Local energies for a lattice exciton on a trigonal bipyramid

The bonds ⟨ij⟩ are 1–2, 1–3, 1–4, 1–5, 2–3, 2–4, 2–5, 3–4, 3–5. An electron hops with amplitude −t and a hole with −t′. They have energy U on the same site and V on bonded sites. Enclose the lowest eigenvalue E₀ for
  (a) t = 1 on 1–2, 1–3, 2–3 and 3 elsewhere; t′ = 2 on 1–2, 1–3, 2–3 and 3 elsewhere; U = −3; V = −1
  (b) t = 2; t′ = 1; U = −12; V = 0
  (c) t = 1; t′ = 4 on 1–2, 1–3, 2–3 and 1 elsewhere; U = −12; V = 0

Bounds are rounded outwards (lower ones down, upper ones up). Percentages come from the rounded numbers as printed.

(a) Let ψ depend on the particles' sites, in the order named. No off-diagonal element is positive, so by Perron–Frobenius some ground state is nonnegative and has every symmetry. Up to the site permutations (1 2 3), (1 2) and (4 5), the amplitudes (with their weights) are ψ₁ on [1,1] (3), ψ₂ on [1,2] (6), ψ₃ on [1,4] (6), ψ₄ on [4,1] (6), ψ₅ on [4,4] (2), ψ₆ on [4,5] (2). The weight w counts the configurations that share an amplitude. H is symmetric for the squared norm Σ wψ², and ⟨H⟩ = Σ wψ(Hψ)/Σ wψ². On the amplitudes, H acts as
  (Hψ)₁ = −3ψ₁ − 6ψ₂ − 6ψ₃ − 6ψ₄
  (Hψ)₂ = −3ψ₁ − 4ψ₂ − 6ψ₃ − 6ψ₄
  (Hψ)₃ = −3ψ₁ − 6ψ₂ − 3ψ₃ − 3ψ₅ − 3ψ₆
  (Hψ)₄ = −3ψ₁ − 6ψ₂ − 5ψ₄ − 3ψ₅ − 3ψ₆
  (Hψ)₅ = −9ψ₃ − 9ψ₄ − 3ψ₅
  (Hψ)₆ = −9ψ₃ − 9ψ₄
The row sums are −21, −19, −18, −20, −21, −18, so E₀ ≥ −21 (Gershgorin).

For any positive ψ, the lowest level is a weighted average of the entry-by-entry ratios Hψ/ψ, as the overlap of ψ with that nonnegative ground state shows. So the least ratio is a lower bound (Barta), while ⟨H⟩ is an upper bound. ψ = (13, 12, 11, 13, 13, 11) gives Hψ = (−255, −231, −216, −248, −255, −216), with ratios of about −19.62, −19.25, −19.64, −19.08, −19.62, −19.64. The least gives E₀ ≥ −216/11 ≥ −19.6364, and ⟨H⟩ = (−9945 − 16632 − 14256 − 19344 − 6630 − 4752)/(507 + 864 + 726 + 1014 + 338 + 242) ≤ −19.3874.

ψ = (74, 67, 63, 72, 74, 63) gives Hψ = (−1434, −1300, −1224, −1395, −1437, −1215), with ratios of about −19.38, −19.40, −19.43, −19.375, −19.42, −19.29. The least gives E₀ ≥ −136/7 ≥ −19.4286, and ⟨H⟩ = (−318348 − 522600 − 462672 − 602640 − 212676 − 153090)/(16428 + 26934 + 23814 + 31104 + 10952 + 7938) ≤ −19.3908.

Hence −19.4286 ≤ E₀ ≤ −19.3908, a gap of 0.23% of the trial energy's depth below the best unsymmetrized configuration (at −3). Numerically (uncertified) E₀ ≈ −19.3909, so the lower bound has over 99% of the slack.

(b) Now
  (Hψ)₁ = −12ψ₁ − 6ψ₂ − 2ψ₃ − 4ψ₄
  (Hψ)₂ = −3ψ₁ − 3ψ₂ − 2ψ₃ − 4ψ₄
  (Hψ)₃ = −ψ₁ − 2ψ₂ − 4ψ₃ − 2ψ₅ − 2ψ₆
  (Hψ)₄ = −2ψ₁ − 4ψ₂ − 2ψ₄ − ψ₅ − ψ₆
  (Hψ)₅ = −6ψ₃ − 3ψ₄ − 12ψ₅
  (Hψ)₆ = −6ψ₃ − 3ψ₄
The row sums are −24, −12, −11, −10, −21, −9, so E₀ ≥ −24.

ψ = (5, 2, 2, 2, 4, 2) gives Hψ = (−84, −33, −29, −28, −66, −18), with ratios −16.8, −16.5, −14.5, −14, −16.5, −9. The least gives E₀ ≥ −84/5 = −16.8, and ⟨H⟩ = (−1260 − 396 − 348 − 336 − 528 − 72)/(75 + 24 + 24 + 24 + 32 + 8) = −2940/187 ≤ −15.7219.

ψ = (16, 6, 5, 5, 11, 3) gives Hψ = (−258, −96, −76, −80, −177, −45), with ratios of about −16.125, −16, −15.2, −16, −16.09, −15. The least gives E₀ ≥ −129/8 = −16.125, and ⟨H⟩ = (−12384 − 3456 − 2280 − 2400 − 3894 − 270)/(768 + 216 + 150 + 150 + 242 + 18) = −6171/386 ≤ −15.9870.

ψ = (81, 30, 23, 25, 53, 14) gives Hψ = (−1298, −479, −367, −399, −849, −213), with ratios of about −16.02, −15.97, −15.96, −15.96, −16.02, −15.21. The least gives E₀ ≥ −1298/81 ≥ −16.0247, and ⟨H⟩ = (−315414 − 86220 − 50646 − 59850 − 89994 − 5964)/(19683 + 5400 + 3174 + 3750 + 5618 + 392) ≤ −15.9951.

Hence −16.0247 ≤ E₀ ≤ −15.9951, a gap of 0.74% of the trial energy's depth below the best unsymmetrized configuration (at −12). Numerically E₀ ≈ −15.9957, so the lower bound has 98% of the slack.

(c) Now
  (Hψ)₁ = −12ψ₁ − 10ψ₂ − 2ψ₃ − 2ψ₄
  (Hψ)₂ = −5ψ₁ − 5ψ₂ − 2ψ₃ − 2ψ₄
  (Hψ)₃ = −ψ₁ − 2ψ₂ − 2ψ₃ − ψ₅ − ψ₆
  (Hψ)₄ = −ψ₁ − 2ψ₂ − 8ψ₄ − ψ₅ − ψ₆
  (Hψ)₅ = −3ψ₃ − 3ψ₄ − 12ψ₅
  (Hψ)₆ = −3ψ₃ − 3ψ₄
The row sums are −26, −14, −7, −13, −18, −6, so E₀ ≥ −26.

ψ = (4, 2, 1, 1, 1, 1) gives Hψ = (−72, −34, −12, −18, −18, −6), with ratios −18, −17, −12, −18, −18, −6. The least gives E₀ ≥ −18, and ⟨H⟩ = (−864 − 408 − 72 − 108 − 36 − 12)/(48 + 24 + 6 + 6 + 2 + 2) = −375/22 ≤ −17.0454.

ψ = (19, 9, 3, 5, 5, 2) gives Hψ = (−334, −156, −50, −84, −84, −24), with ratios of about −17.58, −17.33, −16.67, −16.8, −16.8, −12. The least gives E₀ ≥ −334/19 ≥ −17.5790, and ⟨H⟩ = (−19038 − 8424 − 900 − 2520 − 840 − 96)/(1083 + 486 + 54 + 150 + 50 + 8) ≤ −17.3773.

ψ = (88, 41, 13, 21, 19, 6) gives Hψ = (−1534, −713, −221, −363, −330, −102), with ratios of about −17.43, −17.39, −17, −17.29, −17.37, −17. The least gives E₀ ≥ −767/44 ≥ −17.4319, and ⟨H⟩ = (−404976 − 175398 − 17238 − 45738 − 12540 − 1224)/(23232 + 10086 + 1014 + 2646 + 722 + 72) ≤ −17.3968.

Hence −17.4319 ≤ E₀ ≤ −17.3968, a gap of 0.65% of the trial energy's depth below the best unsymmetrized configuration (at −12). Numerically E₀ ≈ −17.3974, so the lower bound has 98% of the slack.